Sharing the kinetic energy among the terms of the potential −10/r + √r

In the continuum in three dimensions, H = −∇² + V(r) (ħ = 1, mass ½), with V(r) = −10/r + √r. Bound the lowest level E for ℓ = 0, ℓ = 4 and ℓ = 6 by splitting H into two one-term problems. Errors, in brackets, are relative to the kinetic energy.

Bounds are rounded outwards (lower ones down, upper ones up), and the scaled levels ε are rounded down. Errors come from the printed numbers.

Give each term a share x of T = −∇². The lowest level of a sum is at least the sum of the lowest levels, which by scaling are 100ε/x for −10/r and x^(1/5) ε for √r. Each ε is the level for coefficients of unit size. It depends on λ, where the centrifugal term is (λ² − ¼)/r². For −1/r, ε = −1/(1 + 2λ)². Validated node counts bound ε from below in the other cases. The best shares make ⟨T⟩ equal in the pieces' own ground states. Next, λ²/r² can have its own shares y, so that a piece's kinetic part is proportional to x(−d²/dr² − 1/(4r²)) + yλ²/r², and its own λ is λ√(y/x). The best y make the pieces agree on ⟨1/r²⟩ too. Moments are uncertified, as is a piece's slack, which is its energy in the true state minus its lowest level. Errors are measured from the middle of the true level's interval.

For ℓ = 0, λ = 0.5, and the true level has −24.475346 < E < −24.475345, ⟨T⟩ ≈ 25.3 and ⟨1/r²⟩ ≈ 50.4. With ε = −0.25 and 1.83339, equal shares give −50.000 + 1.596, or E ≥ −48.5 (95%), and ⟨T⟩ ≈ 100 and 0.638. Shares 0.99496 and 0.00504 give −25.1266 + 0.6364, or E ≥ −24.491 (0.062%), with ⟨T⟩ ≈ 25.3 and 25.3, and ⟨1/r²⟩ ≈ 50.5 and 38.4. With both kinds of share:
term | x | y | own λ | ε | level | ⟨1/r²⟩ | share of slack
−10/r | 0.9926 | 0.99721 | 0.50116 | −0.249422 | −25.12815 | 50.5 | 2%
√r | 0.0074 | 0.00279 | 0.30701 | 1.72074 | 0.64500 | 50.5 | 98%
This sums to E ≥ −24.4832 (0.031%), so y removes 50% of the error. The radial function exp(−½r/b) has ⟨H⟩ ≈ 0.25/b² − 5/b + 1.6616755√b. At b = 0.0995 that is 25.251888 − 50.251256 + 0.524153, so E ≤ −24.47521 (0.00054%).

For ℓ = 4, λ = 4.5, and the true level has 1.1121924 < E < 1.1121925, ⟨T⟩ ≈ 1.85 and ⟨1/r²⟩ ≈ 0.0810. With ε = −0.01 and 3.21233, equal shares give −2.000 + 2.796, or E ≥ 0.79 (17%), and ⟨T⟩ ≈ 4.00 and 1.12. Shares 0.734 and 0.266 give −1.36240 + 2.46488, or E ≥ 1.1024 (0.53%), with ⟨T⟩ ≈ 1.86 and 1.85, and ⟨1/r²⟩ ≈ 0.0825 and 0.0778. With both kinds of share:
term | x | y | own λ | ε | level | ⟨1/r²⟩
−10/r | 0.55 | 0.757 | 5.2793 | −0.00748488 | −1.360887 | 0.0811
√r | 0.45 | 0.243 | 3.3068 | 2.90059 | 2.472458 | 0.0809
This sums to E ≥ 1.11157 (0.034%), so y removes 94% of the error. The radial function r⁴ exp(−½(r/b)^1.2) has ⟨H⟩ ≈ 0.74429644/b² − 1.72274421/b + 2.4839857√b. At b = 0.634 that is 1.8516864 − 2.7172622 + 1.9778517, so E ≤ 1.112276 (0.0045%).

For ℓ = 6, λ = 6.5, and the true level has 2.1970046 < E < 2.1970047, ⟨T⟩ ≈ 1.48 and ⟨1/r²⟩ ≈ 0.0319. With ε = −1/196 and 3.65155, equal shares give −1.0204 + 3.1789, or E ≥ 2.158 (2.6%), and ⟨T⟩ ≈ 2.04 and 1.27. Shares 0.587 and 0.413 give −0.86917 + 3.05962, or E ≥ 2.1904 (0.45%), with ⟨T⟩ ≈ 1.48 and 1.48, and ⟨1/r²⟩ ≈ 0.0325 and 0.0312. With both kinds of share:
term | x | y | own λ | ε | level | ⟨1/r²⟩
−10/r | 0.38 | 0.606 | 8.2084 | −0.00329659 | −0.867524 | 0.0319
√r | 0.62 | 0.394 | 5.1816 | 3.37172 | 3.064290 | 0.0319
This sums to E ≥ 2.19676 (0.017%), so y removes 96% of the error. The radial function r⁶ exp(−½(r/b)^1.3) has ⟨H⟩ ≈ 1.292314/b² − 1.6201694/b + 2.5354241√b. At b = 0.935 that is 1.4782396 − 1.7328015 + 2.4516384, so E ≤ 2.197077 (0.0049%).